How strongly can electrons and light ions of charge 2 bind?

Electrons of charge −1 and principal masses 1, 1 and 5 neutralize ions of charge 2 and principal masses 10, 10 and 30, in three dimensions, with Coulomb forces, in Hartree units. Both are fermions, whose numbers of flavours (spins and valleys, electrons first) are (4, 2), (6, 8), (8, 2), (12, 2) or (12, 4). We bound e, the least energy per ion over all numbers of particles.

The ratios of lower to upper bounds come from the printed numbers, and are rounded up.

Freeze one species, and let the other, with ν flavours and density ρ, move among them. By the Lieb–Thirring inequality its kinetic energy is at least K∫ρ^(5/3), with K = 0.3(6π²/(1.456ν))^(2/3)/m, where the geometric mean mass m is 1.71 for electrons and 14.43 for ions. Each step is rounded to the safe side.

Baxter's inequality bounds the whole Coulomb energy by −pΣ1/Dᵢ, Dᵢ being a moving particle's distance to the nearest frozen one, and p = 5 for electrons or 8 for ions. Add and subtract μ for each moving particle. Minimizing over ρ, the well (p/r − μ)₊ around each frozen particle costs at most w/√μ, with w = (π²/2)(0.6/K)^(3/2)p³. So e ≥ −2μ − w/√μ for electrons, and −μ − 2w/√μ for ions.

Flavours | (4, 2) | (6, 8) | (8, 2) | (12, 2) | (12, 4)
electrons move: K | 0.8234 | 0.6283 | 0.5187 | 0.3958 | 0.3958
w | 383.7 | 575.7 | 767.5 | 1152 | 1152
best μ | 21.0 | 27.5 | 33.3 | 43.6 | 43.6
e ≥ | −126 | −165 | −200 | −262 | −262
ions move: K | 0.1548 | 0.06146 | 0.1548 | 0.1548 | 0.09757
w | 19281 | 77069 | 19281 | 19281 | 38530
best μ | 719 | 1810 | 719 | 719 | 1140
e ≥ | −2158 | −5434 | −2158 | −2158 | −3423

Thomas–Fermi theory keeps the screening. By Teller's theorem its molecules lie above their separate atoms. For an atom of charge z, any screened potential zχ(br)/r with χ(0) = 1 gives E ≥ −1.6π(0.6/K)^(3/2)z^(5/2)I/√b − z²bJ/2, with I = ∫χ^(5/2)dy/√y and J = ∫χ′²dy. The best b turns that into −cz^(7/3)/K.

χ(y) | I, a Beta function | J | c ≤
(1 − y)², cut at 1 | B(1/2, 6) = 0.7388 | 4/3 | 2.376
(1 − y)⁸, cut at 1 | B(1/2, 21) = 0.3891 | 64/15 | 2.283
(1 + y)^(−4) | B(1/2, 19/2) = 0.5827 | 16/9 | 2.232
(1 + y)^(−6) | B(1/2, 29/2) = 0.4695 | 36/13 | 2.241

By the Lieb–Oxford inequality, exchange and correlation gain at most 1.64∫ρ^(4/3). A share x of the kinetic energy caps that at 1.64²/(4xK) for each moving particle (all for unit charge; moving ions have z = 1/2, and 16 times the energy). So e ≥ −a/(1 − x) − s/x, which at best is −(√a + √s)², with the atoms' a = 11.25/K and s = 1.3448/K for electrons, and 14.18/K and 10.7584/K for ions. Finally, split H = (T₁ + θV) + (T₂ + (1 − θ)V) to use both kinetic energies. Bounds −A and −B go with the coupling's square, so e ≥ −θ²A − (1 − θ)²B, or −AB/(A + B) at best.

Flavours | (4, 2) | (6, 8) | (8, 2) | (12, 2) | (12, 4)
electrons move: a | 13.67 | 17.91 | 21.69 | 28.43 | 28.43
s | 1.634 | 2.141 | 2.593 | 3.398 | 3.398
e ≥ | −24.8 | −32.5 | −39.3 | −51.5 | −51.5
ions move: a | 91.61 | 230.8 | 91.61 | 91.61 | 145.4
s | 69.50 | 175.1 | 69.50 | 69.50 | 110.3
e ≥ | −321 | −808 | −321 | −321 | −509
electrons' θ, by Teller | 0.93 | 0.96 | 0.89 | 0.86 | 0.91
e ≥, both, by Baxter | −120 | −161 | −184 | −234 | −244
e ≥, both, by Teller | −23.1 | −31.3 | −35.1 | −44.4 | −46.8

From above, distant atoms with two electrons in one spherical 1s orbital and the direction-averaged reduced mass 90/73 give e ≤ −3.510. Fermi seas at ion density n give tn^(2/3) − un^(1/3), or −u²/(4t) at best.

Flavours | (4, 2) | (6, 8) | (8, 2) | (12, 2) | (12, 4)
t, kinetic | 3.558 | 2.642 | 2.315 | 1.814 | 1.740
u, exchange | 4.276 | 3.034 | 3.987 | 3.847 | 3.253
e ≤, seas | −1.28 | −0.871 | −1.71 | −2.03 | −1.52
best lower/best upper | 6.59 | 8.92 | 10.0 | 12.7 | 13.4

So the matter is stable, and its binding is known to within a factor that runs from 6.59 to 13.4.